Moment hierarchy for the spin-1/2 Heisenberg model on a 1/9-depleted body-centred cubic lattice, J = (1, 1, 1)

Spins 1/2 sit on an infinite body-centred cubic lattice with 1/9 of its sites removed. Its 3D cell has eight sites (A1 to A4, B1 to B4), and B4(1,0,0) is B4 shifted by (1,0,0) cells. Each cell's 28 bonds form three symmetry classes:
class 1, J₁ = 1: B1–B4, B1–B4(1,0,0), B2–B3, B2–B3(−1,0,0) (making chains)
class 2, J₂ = 1: A1–A2, A1–A2(1,0,0), A1–A4, A1–A4(1,0,0), A2–A3, A2–A3(−1,0,0), A3–A4, A3–A4(1,0,0) (making one-dimensional strands)
class 3, J₃ = 1: A1–B1, A1–B1(1,0,0), A1–B2, A1–B2(1,0,0), A2–B1(0,0,1), A2–B1(−1,0,1), A2–B3, A2–B3(−1,0,0), A3–B3(0,1,0), A3–B3(1,1,0), A3–B4(0,0,1), A3–B4(1,0,1), A4–B2(0,1,0), A4–B2(1,1,0), A4–B4, A4–B4(1,0,0) (making one-dimensional strands)
H = Σ J Sᵢ·Sⱼ counts each bond once, with ħ = 1. Bound the ground-state energy per site, e.

Bounds and proved ranges are rounded outwards (lower ends down, upper ends up), and a tiny safety margin can shift even round values. Gaps and percentages come from the printed numbers.

Let c₁, c₂, c₃ be the means of ⟨S·S⟩ over each class. Then e = 0.5 c₁ + c₂ + 2c₃. Squares give a first bound. Their four-spin terms cancel by S×S = iS, and an unbonded pair is given its extreme S·S.
Let S be A1's spin, and L₂ the sum over A2, A2(1,0,0), A4, A4(1,0,0) and L₃ the sum over B1, B1(1,0,0), B2, B2(1,0,0). For U = −4.69 S − 0.44 L₂ − 0.5 L₃ + iS×(0.87 L₂ + L₃) and V = 2.34 + S·(0.87 L₂ + L₃),
  0 ≤ U†·U + V² = 21.972675 + 14.8369 S·L₂ + 16.75 S·L₃ + 0.761275 L₂² + 1.745 L₂·L₃ + L₃².
On average S·L₂ = 4c₂, S·L₃ = 4c₃, L₂² ≤ 6, L₂·L₃ ≤ 4 and L₃² ≤ 6, so 59.3476 c₂ + 67c₃ ≥ −39.520325.
Let S be B1's spin, and L₁ the sum over B4, B4(1,0,0) and L₃ the sum over A1, A1(−1,0,0), A2(0,0,−1), A2(1,0,−1). For U = −3.61 S − 0.5 L₁ − 0.42 L₃ + iS×(L₁ + 0.85 L₃) and V = 1.8 + S·(L₁ + 0.85 L₃),
  0 ≤ U†·U + V² = 13.014075 + 12.43 S·L₁ + 10.7929 S·L₃ + L₁² + 1.695 L₁·L₃ + 0.718275 L₃².
On average S·L₁ = 2c₁, S·L₃ = 4c₃, L₁² ≤ 2, L₁·L₃ ≤ 2 and L₃² ≤ 6, so 24.86 c₁ + 43.1716 c₃ ≥ −22.713725.
Multiplying by 0.01685 and 0.02018 and adding gives e ≥ −1.12429 + R, with the remainder R = −0.00168 c₁ − 0.000008 c₂ − 0.00016 c₃ (rounded away from zero). Since c₁ ≤ 1/4, c₂ ≤ 1/4 and c₃ ≤ 1/4, R ≥ −0.00047. So e ≥ −1.1248.

Any state bounds e from above. These repeat a unit along the given cell vectors, perhaps with commuting or disjoint gates on top, so that interval arithmetic can evaluate them on the infinite lattice.
optimized unit | repeated by | e ≤
16 unentangled spins | (1,1,−1) (1,0,0) (0,1,1) | −0.875 + 10⁻⁶
16 spins with 56 commuting gates exp(−iθSᶻSᶻ), one a bond, in local axes | (1,1,−1) (1,0,0) (0,1,1) | −1.0070
one 16-site cluster | (1,1,−1) (1,0,0) (0,1,1) | −0.9311
one 16-site cluster joined by four 4-site gates | (1,1,−1) (1,0,0) (0,1,1) | −0.9748

The matrix ⟨P†Q⟩ over any list of operators is positive semidefinite in every state. A ground state averaged over symmetries keeps its energy, so entries can be equated under translations and 16 point operations, and many vanish or coincide by spin symmetries and time reversal. Optimizing over the remaining entries, or moments, is a semidefinite program, whose dual certificate is verified in interval arithmetic. Lists are centred on A1 and B1, with 1 included, and reach is the sum of an operator's sites' distances from the centre, in bonds. For example, with A1, A2, B1 as sites 0 to 2, the matrix's real part, summed over components, includes
P \ Q | S₀ | S₁ | S₂ | iS₀×S₁ | iS₀×S₂
S₀ | 3/4 | c₂ | c₃ | −c₂ | −c₃
S₁ | c₂ | 3/4 | ⟨S₁·S₂⟩ | c₂ | 0
S₂ | c₃ | ⟨S₁·S₂⟩ | 3/4 | 0 | c₃
iS₀×S₁ | −c₂ | c₂ | 0 | 3/8 − (1/2)c₂ | (1/2)⟨S₁·S₂⟩
iS₀×S₂ | −c₃ | 0 | c₃ | (1/2)⟨S₁·S₂⟩ | 3/8 − (1/2)c₃

rung | operators added (how many at each centre) | moments | e ≥ | relative gap to −1.0070 | uncertified c₁, c₂, c₃ | seconds
1 | Sᵢ to reach 1 (9+7) | 15 | −2.6251 | 161% | −0.750, −0.750, −0.750 | <0.1
2 | Sᵢ to reach 2 (32+27) | 67 | −2.6251 | 161% | −0.750, −0.750, −0.750 | <0.1
3 | Sᵢ·Sⱼ on bonds to reach 1 (8+6) | 67 | −1.6449 | 63% | −0.485, −0.458, −0.472 | <0.1
4 | Sᵢ×Sⱼ on bonds to reach 1 (8+6) | 67 | −1.1267 | 12% | −0.345, −0.307, −0.324 | <0.1
5 | rank-2 SᵢSⱼ on bonds to reach 1 (8+6) | 67 | −1.1267 | 12% | −0.345, −0.307, −0.324 | <0.1
6 | products of spins two steps apart to reach 2 (153+105) | 763 | −1.0772 | 7.0% | −0.338, −0.291, −0.308 | 0.6
7 | three-spin products to reach 2 (112+60) | 763 | −1.0772 | 7.0% | −0.338, −0.291, −0.308 | 2
8 | Sᵢ to reach 3 (80+73); Sᵢ·Sⱼ on bonds to reach 3 (56+44); Sᵢ×Sⱼ on bonds to reach 3 (56+44); rank-2 SᵢSⱼ on bonds to reach 3 (56+44) | 3356 | −1.0556 | 4.8% | −0.329, −0.288, −0.302 | 24
Rank 2 is the symmetric traceless part of the tensor product, and pairs two steps apart get all three products. Three-spin products live on connected triples, as Sᵢ(Sⱼ·Sₖ) and Sᵢ·(Sⱼ×Sₖ). The levels of an eight-arm star require 4c₂ + 4c₃ ≥ −2.5, but rungs 1, 2, 3, 4 and 5 have −6.000, −6.000, −3.720, −2.524 and −2.524. Rung 6 has −2.396.

Starting from rung 7's −1.0772, each group of operators is either dropped or extended by one shell, and the extensions' gains were used to choose rung 8:
operators | e ≥ if dropped | next reach (how many) | moments | e ≥ if extended
Sᵢ | −1.0772 | 3 (80+73) | 2406 | −1.0603
Sᵢ·Sⱼ on bonds | −1.0772 | 3 (56+44) | 1411 | −1.0772
Sᵢ×Sⱼ on bonds | −1.0772 | 3 (56+44) | 2008 | −1.0622
rank-2 SᵢSⱼ on bonds | −1.0772 | 3 (56+44) | 2555 | −1.0772
products of spins two steps apart | −1.1148 | not run | – | –
three-spin products | −1.0772 | 3 (304+212) | 2555 | −1.0626
Dropping products of spins two steps apart costs most, 0.0376 or 54% of that rung's gap. Of the extensions that were run, that of Sᵢ gains most, 0.0169 or 24% of that rung's gap. Adding Sᵢ·Sⱼ on bonds gained 0.9802 at first, but none of that is lost by dropping them now.

Rung 8 raises the −1.1248 worked out above to −1.0556, with a separate certificate that isn't printed. So −1.0556 ≤ e ≤ −1.0070, which is 0.1320 to 0.1806 below the unentangled state's −0.875. Quantum Monte Carlo on 1024 sites at temperature 1/40 gives an uncertified −1.0274 ± 0.0001, 58% of the way from the lower bound to the upper. Minimizing and maximizing a mean under rung 7 and e ≤ −1.0070 bounds it too.
symmetry-averaged mean | rung 8, uncertified | best trial state | proved range
c₁ | −0.329 | −0.305 | −0.434 to −0.168
c₂ | −0.288 | −0.277 | −0.346 to −0.188
c₃ | −0.302 | −0.289 | −0.351 to −0.225
S·S on A1–A3 (2 steps) | 0.225 | not run | ≥ 0.010
S·S on A1–B3 (2 steps) | 0.233 | not run | ≥ 0.141
S·S on A1–A2(−1,0,0) (3 steps) | −0.217 | not run | −0.399 to 0.114
S·S on A1–A3(0,−1,0) (3 steps) | −0.220 | not run | not run
S·S on A1–A1(2,0,0) (4 steps) | 0.233 | not run | not run

At other values of the spin S, rung 7 and a state with commuting gates, its repeating unit and angles chosen afresh for each row, give these bounds, beside the rung's uncertified means, all divided by S²:
S | e/S² ≥ | e/S² ≤ | relative gap | c₁ | c₂ | c₃ | S·S on A1–A3
1 | −3.8835 | −3.7557 | 3.4% | −1.16 | −1.08 | −1.11 | 0.95
3/2 | −3.7476 | −3.6685 | 2.2% | −1.10 | −1.05 | −1.07 | 0.97
2 | −3.6821 | −3.6257 | 1.6% | −1.08 | −1.04 | −1.05 | 0.98
5/2 | −3.6438 | −3.6002 | 1.2% | −1.06 | −1.03 | −1.04 | 0.98
3 | −3.6187 | −3.5833 | 0.99% | −1.05 | −1.03 | −1.03 | 0.98